Pairing of 10 active electrons in shells of a circular disc: quasi-spin bounds

Above seven frozen levels, the model keeps four levels at ε = 0, 0.4, 0.6, 2.4 (in model units), with room for Ω = 2, 1, 2, 2 time-reversed pairs. All 10 electrons are paired (seniority 0). With p_j pairs in level j, and S₊ = Σ S_j₊ creating a pair in any state,
H = 0.8 p₂ + 1.2 p₃ + 4.8 p₄ − G S₊S₋, G = 0.6.
Bound the lowest energy E in this sector.

Bounds are rounded outwards (lower ones down, upper ones up), and the terms that go into them to the safe side. Gaps come from the printed numbers, unless stated otherwise.

The levels are quasi-spins 1, 1/2, 1, 1, with S_j₊S_j₋ = p_j(Ω_j − p_j + 1). The Fermi sea p = (2, 1, 2, 0) gives E ≤ 3.2 − 0.6·(2·1 + 1·1 + 2·1) = 0.2. The total quasi-spin is ≤ 7/2, so its Casimir gives S₊S₋ ≤ 5·3 = 15 and E ≥ 3.2 − 0.6·15 = −5.8. The state φ that attains 15 fills each level to 5/7, and has energy (5/7)·12.8 − 9 ≤ 0.143.

Schur complement. The state φ draws 5 of 7 places without replacement, so its energy variance is (5·2/6)·[49.6/7 − (12.8/7)²] ≤ 6.2368. Orthogonal to φ the quasi-spin is ≤ 5/2, so S₊S₋ ≤ 4·2 and H ≥ 3.2 − 0.6·8 = −1.6. With φ's energy rounded down, the lower root of (0.1428 − E)(−1.6 − E) = 6.2368 gives E ≥ −3.374.

Hole pairs as bosons. The full levels have Σ 2ε_jΩ_j = 12.8, and S₊S₋ = S₋S₊ + 3. Since Ω_j − p_j ≥ S_j₋S_j₊/Ω_j, Cauchy–Schwarz shows that each of the 2 missing pairs takes away at most z, for any z > 4.8 with G Σ Ω_j/(z − 2ε_j) ≤ 1. At z = 7.0651 that sum is 0.6·(2/7.0651 + 1/6.2651 + 2/5.8651 + 2/2.2651) < 1, so E ≥ 12.8 − 1.8 − 2·7.0651 ≥ −3.131.

Barta. No off-diagonal element of H is positive, so E is at least the least local energy Hψ/ψ of any ψ > 0. With the amplitude Π x_j^p_j on each placement of the 5 pairs, Hψ/ψ = Σ 2ε_j p_j − G[5 + (Σ p_j/x_j)(Σ (Ω_j − p_j) x_j)]. For x = 1, 0.887, 0.83, 0.321, the five lowest of the 9 fillings p and the highest are
(2, 1, 2, 0): 3.2 − 0.6·(5 + 5.5371·0.642) ≥ −1.933
(0, 1, 2, 2): 12.8 − 0.6·(5 + 9.7676·2) ≥ −1.922
(2, 1, 0, 2): 10.4 − 0.6·(5 + 9.358·1.66) ≥ −1.921
(2, 0, 1, 2): 10.8 − 0.6·(5 + 9.4354·1.717) ≥ −1.921
(1, 0, 2, 2): 12 − 0.6·(5 + 9.6402·1.887) ≥ −1.915
(1, 1, 2, 1): 8 − 0.6·(5 + 7.6523·1.321) ≥ −1.066
So E ≥ −1.933.

Two-level pieces. Write H as a sum of three pieces, each with one step of the spectrum and a share of G, so that E is at least the sum of their minima. With q pairs above level k, a piece is tridiagonal in q, for two quasi-spins that Perron–Frobenius makes maximal.
k | piece | quasi-spins | q | lowest ≥
1 | 0.8 q − 0.03 S₊S₋ | 1, 5/2 | 3 to 5 | 2.0528
2 | 0.4 q − 0.036 S₊S₋ | 3/2, 2 | 2 to 4 | 0.4176
3 | 3.6 q − 0.534 S₊S₋ | 5/2, 1 | 0 to 2 | −4.3002
Piece 1 has diagonal (2.07, 2.9, 3.85) and off-diagonal −0.03·(4, √10). Shifted by −2.0528, its pivots are 0.0172, 0.00999, 0.90 > 0.
Piece 2 has diagonal (0.476, 0.84, 1.348) and off-diagonal −0.036·(√18, 4). Shifted by −0.4176, its pivots are 0.0584, 0.0229, 0.027 > 0.
Piece 3 has diagonal (−2.67, −1.74, 1.326) and off-diagonal −0.534·(√10, 4). Shifted by 4.3002, its pivots are 1.63, 0.811, 0.00037 > 0.
Summing all three, E ≥ −1.830.

The projected BCS state (S₁₊ + 0.87 S₂₊ + 0.8 S₃₊ + 0.28 S₄₊)⁵|0⟩/5! has a squared norm of about 0.655, the t⁵ coefficient of (1 + t)² (1 + 0.7569 t) (1 + 0.64 t)² (1 + 0.0784 t)². It has ⟨p⟩ ≈ 1.82, 0.882, 1.72, 0.574 and, from unrounded values, Σ 2ε_j⟨p_j⟩ ≤ 5.53125 and ⟨S₊S₋⟩ ≥ 11.85486, so E ≤ 5.53125 − 0.6·11.85486 ≤ −1.5816. Barta's least and greatest local energies Hψ/ψ for a converged ψ > 0 (9 components, 10 ms) give −1.5946 ≤ E ≤ −1.5945, with ⟨p⟩ ≈ 1.82, 0.883, 1.73, 0.569. That upper bound is a gain of 1.7945 on the sea, of which this projected state misses 0.72%.

The column G = 0.6 gives the gap from each lower bound above to −1.5945, as a share of that gain. The other two use their own gains, and retuned, unrounded bounds.
method | G = 0.15 | G = 0.6 | G = 2.4 | time
Casimir | 2140% | 234% | 30% | <1 ms
Schur | 2139% | 99% | 0.85% | <1 ms
bosons | 14% | 86% | 18% | 0.2 s
Barta | 81% | 19% | 0.50% | 10 ms
two-level pieces | 17% | 13% | 0.54% | 50 ms